Band bottom of a body-centred tetragonal array of quantum dots with space group I4₁cd

A particle in the infinite continuum has H = −∇²/(4π²) + V. The cell is spanned by perpendicular vectors of lengths 1, 1 and 0.8, with the extra translation (1/2, 1/2, 1/2). With centres in fractional coordinates, V = −3 in balls of radius 0.12 centred at (0.1, 3/8, 0.85), (0.1, 5/8, 0.35), (1/8, 0.1, 0.6), (1/8, 0.9, 0.1), (3/8, 0.4, 0.1), (3/8, 0.6, 0.6), (0.4, 1/8, 0.35) and (0.4, 7/8, 0.85); and V = 0 elsewhere. Bound its least energy E₀.

Bounds are rounded outwards (lower ones down, upper ones up), and each term in a sum's upper bound is rounded up. Percentage widths come from the printed numbers.

The balls fill f = 16×(4π/3)×0.12³/0.8 ≈ 0.144765 of the cell. So ⟨V⟩ ≈ −0.4343, its variance is σ² ≈ 1.1143, and −3 ≤ E₀ ≤ −0.434. Wave vectors are listed in the reciprocal basis, so exp(2πi G·r) is periodic for integers G = (h, j, l) with h + j + l even, and |G|² = h² + j² + 1.5625l². The ground state is periodic, and every wave but the constant has kinetic energy t = |G|² ≥ 2. Temple's bound fails, since 2 − 3 doesn't exceed ⟨V⟩. Capping all those t at 2 lowers H to 2 + V minus 2 times the projector on the constant. So E is a lower bound if 2 + V − E is positive, with harmonic mean at least 2. At E = −1.558 that mean is 1/(0.144765/0.558 + 0.855235/3.558) ≈ 2.0008.

The Fourier coefficients are V(G) = V f F S, where F = 3(sin x − x cos x)/x³ at x = 2π|G| × radius, and S is the mean of exp(−2πi G·r) over the centres. Let w sum |V(G)|² over a set of equivalent G, so that by Parseval the w total σ². Among the first shells, it vanishes for (1, 1, 0), (1, 0, 1), (0, 0, 2) and (2, 2, 0). Off the constant, H ≥ t − 3, so by the Schur complement any E below −1 with Σ w/(t − 3 − E) ≤ ⟨V⟩ − E is a lower bound. Try E = −1.001, with F and w calculated from unrounded values:

G | count | t | x | F | S | w | w/(t − 1.999) ≤
(2, 0, 0) | 4 | 4 | 1.51 | 0.790 | 0.155 | 0.01125 | 0.0057
(2, 1, 1) | 16 | 6.5625 | 1.93 | 0.673 | 0.040 − 0.445i | 0.27288 | 0.0598
(1, 1, 2) | 8 | 8.25 | 2.17 | 0.603 | 0.177 − 0.544i | 0.1796 | 0.0288
(3, 1, 0) | 8 | 10 | 2.38 | 0.536 | −0.177 | 0.0135 | 0.0017

The remaining 0.637, or 57% of σ², has t ≥ 10.25 and adds at most 0.0773. The total, 0.1733, is under ⟨V⟩ − E ≥ 0.5667, so E₀ ≥ −1.001, which beats −1.558.

In real space, cut out a ball of radius 0.16 around each dot, with a free (Neumann) wall, which can only lower the energy. These don't overlap, and H ≥ 0 between them. At E = −1.343 the radial solution sin(qr)/r has q ≈ 8.088, no node, and u′/u ≈ −2.797 at r = 0.12. The outer solution, with decay rate 7.2815 and no slope at the wall, has the lower value −2.801 there. Joined, they make a positive u with Hu ≥ Eu, so E₀ ≥ −1.343, which is no better than −1.001.

Now keep all waves below t = Λ, and write [g] for a function's matrix in them. Schur's bound subtracts ([V²] − [V]²)/(Λ − 3 − E) from [V]. Capping the kinetic energy at Λ replaces [V] by [1/(Λ + V − E)]⁻¹ − Λ + E, since a positive g is at least [1/g]⁻¹. Either way, E is a lower bound if t plus that matrix has no eigenvalue below E.

waves | Λ | Ritz (upper) | Schur | capped | width/(⟨V⟩ − E₀) | time
1 | 2 | −0.43 | −1.81 | −1.56 | 1026% | 3 ms
17 | 6.25 | −0.43 | −0.72 | −0.70 | 245% | 5 ms
47 | 10 | −0.506 | −0.624 | −0.605 | 90% | 9 ms
167 | 22.25 | −0.540 | −0.561 | −0.560 | 18% | 68 ms
369 | 38.6 | −0.5428 | −0.5521 | −0.5519 | 8.3% | 0.5 s
995 | 72 | −0.5444 | −0.5481 | −0.5480 | 3.3% | 8.5 s

So −0.5480 ≤ E₀ ≤ −0.5444. The table's percentages take ⟨V⟩ − E₀ as 0.1101. From 167 waves on, the width falls about as Λ^−1.5. The Ritz state has kinetic energy 0.13, and 22% of its weight in the balls, which fill 14%.

Second-order perturbation theory has Σw/t ≈ 0.0028 + 0.0416 + 0.0218 + 0.0014, plus at most 0.0622. Its energy, in [−0.565, −0.501], isn't placed on either side of E₀ by these bounds.

At other strengths:

V scaled by | ⟨V⟩ | capped, one wave | E₀ from 369 waves
−1 | 0.434 | 0.180 | [0.3526, 0.3583]
0.25 | −0.109 | −0.155 | [−0.1150, −0.1144]
1 | −0.434 | −1.558 | [−0.5519, −0.5428]
4 | −1.737 | −10.337 | [−4.56, −4.34]